Laser alignment of OF₂ at 300 GW/cm²

Treat OF₂ as a rigid rotor with polarizabilities 3.04, 2 and 1.48 Å³ along its principal axes of inertia a, b and c (B3LYP/def2-TZVPPD), in a linearly polarized, nonresonant laser. With no angular momentum about the polarization, a state is a function of the polarization's direction n = (x, y, z) in that frame. In GHz, with L = −i n×∇ on the unit sphere, rounded rotational constants, a coupling of 0.3163 per Å³·GW/cm² and an isotropic shift dropped,

H = 60.2 L_x² + 10.9 L_y² + 9.23 L_z² − 148x² − 49y².

Ignoring nuclear spin, bound the ground level E, the distance δ to the lowest level that is odd under n → −n, and the alignment ⟨x²⟩. All claims are about this model, not about experiment.

Bounds, including derived ones, are rounded outwards (lower ones down, upper ones up). Percentages come from the printed numbers.

Write X = x², Y = y² and Z = z², so that X + Y + Z = 1. Since ‖(iL_x − w·yz)ψ‖² ≥ 0, L_x² ≥ w(Z − Y) − w²YZ for any real w, and cyclically for the other axes. The choices w = (−0.2, 2.96, −2.76) give

60.2 L_x² ≥ −12.04(Z − Y) − 2.408YZ,
10.9 L_y² ≥ 32.264(X − Z) − 95.50144ZX,
9.23 L_z² ≥ −25.4748(Y − X) − 70.310448XY,

so H ≥ U ≈ −90.261X − 62.435Y − 44.304Z − 2.408YZ − 95.501ZX − 70.31XY. A quadratic on a triangle is lowest at a corner, or at a stationary point of an edge or of the inside. The corners give −90.261, −62.435 and −44.304, and the stationary points −96.687 at (0.741, 0, 0.259), −96.679 at (0.698, 0.302, 0) and −96.693 at (0.723, 0.119, 0.157). Hence E ≥ −96.70, where the potential alone gives −148.

The table shows what each square is worth, with the other w's optimized again. If the w's add to zero, U is the local energy of the exponential of a quadratic form, as in Barta's method. Slack is the distance to the best upper bound below, −89.921318870, relative to the zero-point energy 58.1.

choice | bound | slack
all three free | −96.70 | 12%
sum zero: (−0.2, 3, −2.8) | −96.72 | 12%
without 60.2 L_x² | −97.03 | 12%
without 10.9 L_y² | −111.2 | 37%
without 9.23 L_z² | −108.4 | 32%

Here the third free parameter gains almost nothing over Barta's form.

From above, |x|² has ⟨x²⟩ = 5/7 and energy 20.13·4/3 − 148·5/7 − 49/7, so E ≤ −85.87, too high by 7.0% of the zero-point energy. To converge, keep the spherical harmonics of one parity up to degree J (Ritz's upper bound), and among the rest replace the potential by −148. That lowers H and leaves only degree J + 2 coupled, while higher degrees lie above 9.23(J + 4)(J + 5) − 148.

J (even, odd) | E | odd level | δ | time
0, 1 | [−116, −65] | [−95, −78] | [−30, 38] | 10 ms
2, 3 | [−90.6, −88.4] | [−87.50, −87.21] | [0.9, 3.4] | 10 ms
4, 5 | [−89.925, −89.904] | [−87.4392, −87.4376] | [2.464, 2.488] | 10 ms
6, 7 | [−89.921324, −89.921265] | [−87.4389715, −87.4389687] | [2.48229, 2.48236] | 20 ms
8, 9 | [−89.921318944, −89.921318870] | [−87.438971291, −87.438971282] | [2.48234, 2.48235] | 20 ms

This passes the three squares at J = 2. Without the laser δ would be 20.13, so it is now 0.12 of that. E is concave in the coefficient 148 of −x², with slope −⟨x²⟩. It is at least −89.2366 at 147 and −90.6078 at 149, and at most −89.9213 midway. So (−89.2366 + 89.9213)/1 ≤ ⟨x²⟩ ≤ (−89.9213 + 90.6078)/1, and the a axis of OF₂ has 0.6847 ≤ ⟨x²⟩ ≤ 0.6865. The last Ritz state has means (0.686, 0.162, 0.152) for (X, Y, Z), uncertified.

Gaps and ratios use the printed bounds unless stated. Intermediate decimals and uncertified values are each rounded from full precision.